Limits on short-range order in an alloy on the pyrochlore lattice

The infinite pyrochlore lattice has sites (0,0,0), (1,1,0), (1,0,1), (0,1,1), repeated with periods (2,2,0), (2,0,2) and (0,2,2), with metric R² = x² + y² + z². A fraction θ of the sites hold solute atoms (n = 1), and the rest host atoms (n = 0). Each symmetry class of pairs has a mean P = ⟨nᵢnⱼ⟩ and a Warren–Cowley parameter α = (P − θ²)/(θ − θ²).

class | R² | example | pairs per site
1 | 2 | (0,0,0) to (1,1,0) | 3
2 | 6 | (0,0,0) to (2,−1,1) | 6
3 | 8 | (0,0,0) to (−2,2,0), no site at its midpoint | 3
4 | 10 | (0,0,0) to (−3,1,0) | 6

Bound α₄ from both sides, over all arrangements with (θ, α₁, α₂, α₃) = (1/2, −0.3, 0.35, −0.3) or (1/3, 0.1, −0.2, −0.05).

An inequality that holds in every state of a small cluster can be averaged over all the cluster's symmetry images. That makes it a linear constraint on the moments (θ, P₁, P₂, P₃, P₄) in any configuration, periodic or not. Below, a, b, c, … are the values on a cluster's sites, in order, and brackets give the classes of their pairs. Coexisting domains of periodic structures attain any weighted mean of their moments.

For (1/2, −0.3, 0.35, −0.3), P = (1 + α)/4.
On the equilateral triangle a (0,0,0), b (1,1,0), c (1,0,1) [all pairs in class 1], the integer N = a+b+c has ⟨N⟩ = 3θ and ⟨N²⟩ = 3θ + 6P₁, so (N−1)(N−2) ≥ 0 gives L₁ = 1 − 3θ + 3P₁ ≥ 0.
P₁ = (3θ + L₁ − 1)/3 ≥ 1/6, so α₁ ≥ −1/3. Let I be solute atoms only where y ≡ 1 mod 2 (4-site cell, space group Imma), with moments (1/2, 1/6, 1/6, 1/2, 1/6). Pure I attains it.
On (0,0,0), (1,1,0) [in class 1], L₂ = ⟨b(1−a)⟩ = θ − P₁ ≥ 0.
P₁ = θ − L₂ ≤ 1/2, so α₁ ≤ 1. Let II be the pure host, with moments (0, 0, 0, 0, 0). Let III be the pure solute, with moments (1, 1, 1, 1, 1). The mixture (1/2) II + (1/2) III attains it.

Now fix α₁ = −0.3, so that P₁ = 7/40.
On the equilateral triangle a (2,2,0), b (1,0,1), c (3,1,2) [all pairs in class 2], (a+b+c−1)(a+b+c−2) ≥ 0 gives L₃ = 1 − 3θ + 3P₂ ≥ 0.
P₂ = (3θ + L₃ − 1)/3 ≥ 1/6, so α₂ ≥ −1/3. Let IV be solute atoms only where y ≡ 0, 1 mod 4 (8-site cell, space group P-4m2), with moments (1/2, 1/3, 1/6, 1/6, 1/3). The mixture (19/20) I + (1/20) IV attains it.
On (0,0,0), (1,1,0), (2,−1,1) [ab in class 1; ac, bc in 2], (a+b−c)(a+b−c−1) ≥ 0 gives L₄ = θ + P₁ − 2P₂ ≥ 0.
P₂ = (θ + P₁ − L₄)/2 ≤ 27/80, so α₂ ≤ 7/20. Let V be solute atoms only at (0,0,0), (3,2,1), (1,3,2), (2,1,3), with periods (4,0,0), (0,4,0), (0,0,4) (16-site cell, space group P4₃32), with moments (1/4, 0, 1/8, 0, 0). Let VI be solute atoms only where 2x + y ≡ 0, 1 mod 4 (8-site cell, space group P4₃22), with moments (1/2, 1/6, 1/3, 1/6, 1/6). The mixture (1/30) V + (19/20) VI + (1/60) III attains it.

Now fix α₂ = 0.35, so that P₁ = 7/40 and P₂ = 27/80.
On (2,2,0), (0,1,1), (2,0,2) [ab, bc in 2; ac in 3], (a−b+c)(a−b+c−1) ≥ 0 gives L₅ = θ − 2P₂ + P₃ ≥ 0.
P₃ = 2P₂ + L₅ − θ ≥ 7/40, so α₃ ≥ −3/10. The mixture (1/30) V + (19/20) VI + (1/60) III attains it.
On a (4,0,0), b (1,1,0), c (1,0,1), d (3,2,1), e (3,1,2) [bc, de in 1; ad, ae, bd, ce in 2; be, cd in 3; ab, ac in 4], N = a+b+c−d−e has ⟨N⟩ = θ and ⟨N²⟩ = 5θ + 4P₁ − 8P₂ − 4P₃ + 4P₄, so N(N−1) ≥ 0 gives L₆ = θ + P₁ − 2P₂ − P₃ + P₄ ≥ 0.
On a (3,0,−1), b (2,1,−1), c (1,2,−1), d (3,−1,0), e (0,0,0), f (4,0,0), g (1,1,0), k (2,2,0), l (2,−1,1), m (1,0,1), o (0,1,1), p (4,1,1), r (3,2,1), s (1,−1,2), t (2,0,2), u (3,1,2), add these lines, whose means follow the arrows:
  3(b + k + l + t) + 2(a + d + e + f + g + m + o + p + r + u) → 32θ
  6(ad + ru) + 3(bc + bg + ck + gk + lm + ls + mt + st) + 2(af + bk + cg + df + lt + ms + pr + pu) + eg + em + go + mo → 56P₁
  −(bf + bm + ce + co + es + fl + gl + gt + km + kp + os + pt) − 2(ag + dm + gr + mu) − 3(be + el + ko + ot) − 4(ak + br + dt + lu) → −48P₂
  2(bl + kt) − (bp + fk + ft + lp) − 2(am + dg + gu + mr) → −8P₃
  −(fg + fm + gp + mp) − 2(ae + bt + de + kl + or + ou) − 4(at + bu + dk + lr) → −32P₄
  bo + ek + et + lo − 2(cm + gs) → 0, in a further class 3′, with R² = 8
  2(ao + do + er + eu) − (bs + cf + cl + cp + ct + fs + ks + ps) → 0, in a further class 5, with R² = 14
Over 2¹⁶ states the least sum is 0, so L₇ = 4θ + 7P₁ − 6P₂ − P₃ − 4P₄ ≥ 0.
P₃ = (8θ + 11P₁ − 14P₂ − 4L₆ − L₇)/5 ≤ 6/25, so α₃ ≤ −1/25. The mixture (1/30) V + (19/20) VI + (1/60) III only reaches −3/10.

Now fix α₃ = −0.3, so that P₁ = 7/40, P₂ = 27/80 and P₃ = 7/40.
P₄ = 2P₂ + P₃ + L₆ − θ − P₁ ≥ 7/40, so α₄ ≥ −3/10. The mixture (1/80) II + (39/40) VI + (1/80) III attains it.
P₄ = (4θ + 7P₁ − 6P₂ − P₃ − L₇)/4 ≤ 41/160, so α₄ ≤ 1/40. Let VII be solute atoms only at (0,0,0), (0,1,1), (2,0,2), (1,3,2), (3,0,3), (0,3,3), (1,1,4), (1,0,5), with periods (4,0,0), (0,4,0), (2,2,4) (16-site cell, space group I-42d), with moments (1/2, 1/6, 1/3, 1/6, 1/4). The mixture (1/80) II + (39/40) VII + (1/80) III attains it. These bounds on α₄ span 16% of a lone pair's range, −1 to 1.

For (1/3, 0.1, −0.2, −0.05), P = (1 + 2α)/9, so P₁ = 2/15, P₂ = 1/15 and P₃ = 1/10.
On a (1,1,0), b (2,2,0), c (1,0,1), d (0,1,1), e (3,2,1), f (2,3,1), g (2,0,2), k (3,1,2), l (0,2,2), m (1,3,2), o (2,1,3), p (1,2,3), add:
  −3(a + b + c + d + e + f + g + k + l + m + o + p) → −36θ
  ab + ac + ad + be + bf + cd + cg + dl + ef + ek + fm + gk + go + ko + lm + lp + mp + op → 18P₁
  ae + af + ag + al + bc + bd + bk + bm + ck + cl + co + dg + dm + dp + eg + em + eo + fk + fl + fp + gp + kp + lo + mo → 24P₂
  ak + am + bg + bl + ce + cp + df + do + ep + fo + gl + km → 12P₃
  ao + ap + bo + bp + cf + cm + de + dk + el + fg + gm + kl → 12P₄
Over 2¹² states the least sum is −6, so L₈ = 1 − 6θ + 3P₁ + 4P₂ + 2P₃ + 2P₄ ≥ 0.
P₄ = (6θ + L₈ − 1 − 3P₁ − 4P₂ − 2P₃)/2 ≥ 1/15, so α₄ ≥ −1/5. Let VIII be solute atoms only at (1,0,1), (0,1,1), (0,3,3), (0,1,5), with periods (2,0,2), (0,4,0), (−2,2,4) (12-site cell, space group P-1), with moments (1/3, 1/18, 1/18, 1/4, 1/18). Let IX be solute atoms only at (1,3,−2), (0,−1,−1), (1,2,−1), (0,0,0), (1,1,0), (1,0,1), (0,1,1), (1,−1,2), (0,2,2), (1,−2,3), (0,3,3), (0,4,4), with periods (4,0,0), (2,6,0), (2,0,6) (36-site cell, space group I4₁/amd), with moments (1/3, 5/27, 2/27, 0, 2/27). The mixture (2/5) VIII + (3/5) IX attains it.
On a (4,0,0), b (1,1,0), c (2,2,0), d (1,0,1), e (4,1,1) [ae, bc, bd in 1; cd, ce in 2; ac in 3; ab, ad, be, de in 4], N = a−b+c−d+e has ⟨N⟩ = θ and ⟨N²⟩ = 5θ + 2P₁ + 2P₃ − 8P₄, so N(N−1) ≥ 0 gives L₉ = 2θ + P₁ + P₃ − 4P₄ ≥ 0.
P₄ = (2θ + P₁ + P₃ − L₉)/4 ≤ 9/40, so α₄ ≤ 41/80. Let X be solute atoms only at (1,−1,−2), (3,1,−2), (0,2,−2), (0,0,0), (2,2,0), (−1,3,0), (1,5,0), (2,−1,1), (0,1,1), (3,2,1), (1,4,1), (1,−2,3), (−1,0,3), (2,1,3), (0,3,3), (0,0,4), with periods (4,4,0), (4,−4,0), (2,0,6) (48-site cell, space group C2/c), with moments (1/3, 1/18, 1/12, 1/18, 7/36). Let XI be solute atoms only where z ≡ 0 mod 3 (12-site cell, space group I4₁/amd), with moments (1/3, 1/9, 0, 1/9, 2/9). Let XII be solute atoms only at (1,0,−3), (0,1,−3), (0,5,−3), (0,0,0), (1,1,0), (0,4,0), (1,5,0), (0,1,1), (1,4,1), (−1,0,3), (0,3,3), (0,0,4), (1,1,4), (0,4,4), (1,5,4), (−1,0,7), with periods (2,−2,0), (4,4,0), (2,0,10) (40-site cell, space group C2/c), with moments (2/5, 1/6, 3/40, 7/60, 4/15). Let XIII be solute atoms only at (−1,1,−6), (0,2,−6), (1,3,−6), (0,−1,−5), (1,2,−5), (1,0,−3), (0,1,−3), (1,4,−3), (0,5,−3), (−2,0,−2), (−1,1,−2), (0,2,−2), (1,3,−2), (0,0,0), (1,1,0), (0,4,0), (1,5,0), (1,0,1), (0,1,1), (1,4,1), (0,5,1), (−1,0,3), (0,3,3), (0,0,4), (1,1,4), (0,4,4), (1,5,4), (0,−1,7), (−1,0,7), (1,2,7), (0,3,7), (0,2,10), with periods (2,−2,0), (4,4,0), (2,2,16) (64-site cell, space group Cmce), with moments (1/2, 13/48, 1/6, 11/48, 3/8). The mixture (10/63) II + (11/105) X + (2/35) XI + (38/63) XII + (8/105) XIII only reaches 421/840. These bounds on α₄ span 48% of a lone pair's range, −1/2 to 1.

The searches whose results were kept took 2 s.